Bounds on LiHe₂H⁶⁺ (line with spacings R, 2R and R, R = 1.25 bohr) carried over from other molecules

Two electrons move in the continuum around fixed nuclei: Li, H, He(1) and He(2) lie on a line in that order, with spacings R, 2R and R, where R = 1.25. In atomic units Ĥ = h₁ + h₂ + 1/r₁₂, with h = −∇²/2 − 3/r_Li − 1/r_H − 2/r_He(1) − 2/r_He(2). Energies omit the nuclear repulsion, 3/1.25 + 4/1.25 + 2/2.5 + 2/3.75 + 6/3.75 + 6/5 ≈ 9.733. The point group is C∞v, of whose rotations about the z axis only multiples of 45° are used to sort the states. How well do certified results for other charges and sizes bound the energy E of its lowest singlet and triplet, with no new integral?

Bounds are rounded outwards (lower ones down, upper ones up), with L/κ and its weighted sum rounded down and the cost of missing charge up. Percentages come from the printed numbers.

Let another molecule have the certified lower bound L, and fit on some of these centres when enlarged κ times. Scaling gives κT − ΣZ/r + 1/r₁₂ ≥ L/κ with its charges Z, where T is the kinetic energy. From a library of solved molecules of comparable charge and size, a linear program picks some, with weights w that use no more repulsion than Ĥ has (Σw ≤ 1), and leave a share t = 1 − Σwκ ≥ 0 of T. If charges totalling z are missing once w is rounded down, they and tT are bounded like a hydrogenic atom, which costs z²/t for singlets and 5z²/(8t) for triplets. Then E is at least Σ wL/κ less that cost. Each row names a molecule, its charges and the centres that it is put on, and κ is the first two centres' distance here over that in the molecule (rounded up if irrational). The linear program is run with molecules of up to two, three and then four centres, and a run is left out if it closes under a tenth of the remaining gap to the direct upper bound below.

singlets of diatomics | L | κ | Z at Li | Z at H | Z at He(1) | Z at He(2) | L/κ | w
LiHe³⁺ (3, 2) on Li, H | −8.620 | 1.25/3 = 5/12 | 3 | 2 | 0 | 0 | −20.688 | 0.37
BeLi⁵⁺ (4, 3) on Li, H | −16.677 | 1.25/2 = 0.625 | 4 | 3 | 0 | 0 | −26.684 | 0.086
BLi⁶⁺ (5, 3) on Li, He(1) | −24.434 | 3.75/2.5 = 1.5 | 5 | 0 | 3 | 0 | −16.290 | 0.157
B₂⁸⁺ (5, 5) on Li, He(2) | −29.508 | 5/2 = 2.5 | 5 | 0 | 0 | 5 | −11.804 | 0.101
C₂¹⁰⁺ (6, 6) on He(1), He(2) | −44.857 | 1.25/1.25 = 1 | 0 | 0 | 6 | 6 | −44.857 | 0.248
NH⁶⁺ (7, 1) on Li, He(1) | −45.582 | 3.75/2.5 = 1.5 | 7 | 0 | 1 | 0 | −30.388 | 0.035
weighted sum |  | 11957/12000 | 2.989 | 0.998 | 1.994 | 1.993 | −25.8873 | 0.997

With z = 0.011 + 0.002 + 0.006 + 0.007 and t = 43/12000, E ≥ −25.8873 − 0.1887 = −26.0760.

singlets of up to four centres | L | κ | Z at Li | Z at H | Z at He(1) | Z at He(2) | L/κ | w
Li₂H₂⁶⁺ (3, 1, 1, 3) on Li, H, He(1), He(2) | −12.173 | 1.25/1.25 = 1 | 3 | 1 | 1 | 3 | −12.173 | 0.5
Li₂H₂⁶⁺ (3, 1, 3, 1) on Li, H, He(1), He(2) | −12.560 | 1.25/1.25 = 1 | 3 | 1 | 3 | 1 | −12.560 | 0.5
weighted sum |  | 1 | 3 | 1 | 2 | 2 | −12.3665 | 1

No charge is missing, so E ≥ −12.3665. From above, the library's best singlet trial function for this shape, that of LiHeH₂⁵⁺ (3, 1, 2, 1) on Li, H, He(1), He(2), with κ = 1, has T ≤ 7.166, 1/r₁₂ ≤ 1.538 and Σ1/r ≥ 5.291 at Li, 1.736 at H, 0.548 at He(1) and 0.408 at He(2), so E ≤ 7.166 + (1.538 − 3·5.291 − 1.736 − 2·0.548 − 2·0.408) ≤ −10.817.

triplets of diatomics | L | κ | Z at Li | Z at H | Z at He(1) | Z at He(2) | L/κ | w
BeHe⁴⁺ (4, 2) on Li, H | −12.552 | 1.25/2 = 0.625 | 4 | 2 | 0 | 0 | −20.084 | 4/47
BLi⁶⁺ (5, 3) on Li, H | −21.731 | 1.25/1.5 = 5/6 | 5 | 3 | 0 | 0 | −26.078 | 13/47
BLi⁶⁺ (5, 3) on He(2), He(1) | −21.731 | 1.25/1.5 = 5/6 | 0 | 0 | 3 | 5 | −26.078 | 14/47
BLi⁶⁺ (5, 3) on Li, He(1) | −19.815 | 3.75/2.5 = 1.5 | 5 | 0 | 3 | 0 | −13.210 | 12/47
CBe⁸⁺ (6, 4) on He(2), He(1) | −33.279 | 1.25/1.25 = 1 | 0 | 0 | 4 | 6 | −33.279 | 4/47
weighted sum |  | 1 | 3 | 1 | 2 | 2 | −22.8953 | 1

No charge is missing, so E ≥ −22.8953.

triplets of up to three centres | L | κ | Z at Li | Z at H | Z at He(1) | Z at He(2) | L/κ | w
BHeH⁶⁺ (5, 1, 2) on Li, H, He(1) | −18.690 | 1.25/1 = 1.25 | 5 | 1 | 2 | 0 | −14.952 | 0.4
BLi⁶⁺ (5, 3) on Li, H | −21.731 | 1.25/1.5 = 5/6 | 5 | 3 | 0 | 0 | −26.078 | 0.2
BLi⁶⁺ (5, 3) on He(2), He(1) | −21.731 | 1.25/1.5 = 5/6 | 0 | 0 | 3 | 5 | −26.078 | 0.4
weighted sum |  | 1 | 3 | 1 | 2 | 2 | −21.6276 | 1

No charge is missing, so E ≥ −21.6276.

triplets of up to four centres | L | κ | Z at Li | Z at H | Z at He(1) | Z at He(2) | L/κ | w
LiH₃⁴⁺ (3, 1, 1, 1) on Li, H, He(1), He(2) | −7.652 | 1.25/1.5 = 5/6 | 3 | 1 | 1 | 1 | −9.183 | 1/6
Li₃H⁸⁺ (3, 3, 1, 3) on He(2), He(1), H, Li | −16.507 | 1.25/1 = 1.25 | 3 | 1 | 3 | 3 | −13.206 | 4/9
Li₃He⁹⁺ (3, 3, 2, 3) on He(2), He(1), H, Li | −18.131 | 1.25/1 = 1.25 | 3 | 2 | 3 | 3 | −14.505 | 1/9
BH₃⁶⁺ (5, 1, 1, 1) on Li, H, He(1), He(2) | −17.767 | 1.25/1.25 = 1 | 5 | 1 | 1 | 1 | −17.767 | 1/6
weighted sum |  | 1 | 3 | 1 | 2 | 2 | −11.9727 | 8/9

No charge is missing, so E ≥ −11.9727. From above, the library's best triplet trial function for this shape, that of LiHeH₂⁵⁺ (3, 1, 2, 1) on Li, H, He(1), He(2), with κ = 1, has T ≤ 6.500, 1/r₁₂ ≤ 0.268 and Σ1/r ≥ 3.241 at Li, 1.231 at H, 2.270 at He(1) and 1.061 at He(2), so E ≤ 6.500 + (0.268 − 3·3.241 − 1.231 − 2·2.270 − 2·1.061) ≤ −10.848.

Solving this system directly shows the losses. In brackets is each bound's distance from the direct upper bound, relative to the ionization energy (the ion's ground energy, from a separate trial function, less this level's upper bound: −6.257 + 11.033 = 4.776 for ¹Σ⁺, −6.257 + 11.033 = 4.776 for ³Σ⁺):

spin | direct enclosure | direct, without electron repulsion | carried lower bounds | carried upper bound
singlet | [−11.03601, −11.03367] | −12.530 (31%) | −26.0760 (315%), −12.3665 (28%) | −10.817 (4.5%)
triplet | [−11.0336149, −11.0335397] | −11.289 (5.3%) | −22.8953 (248%), −21.6276 (222%), −11.9727 (20%) | −10.848 (3.9%)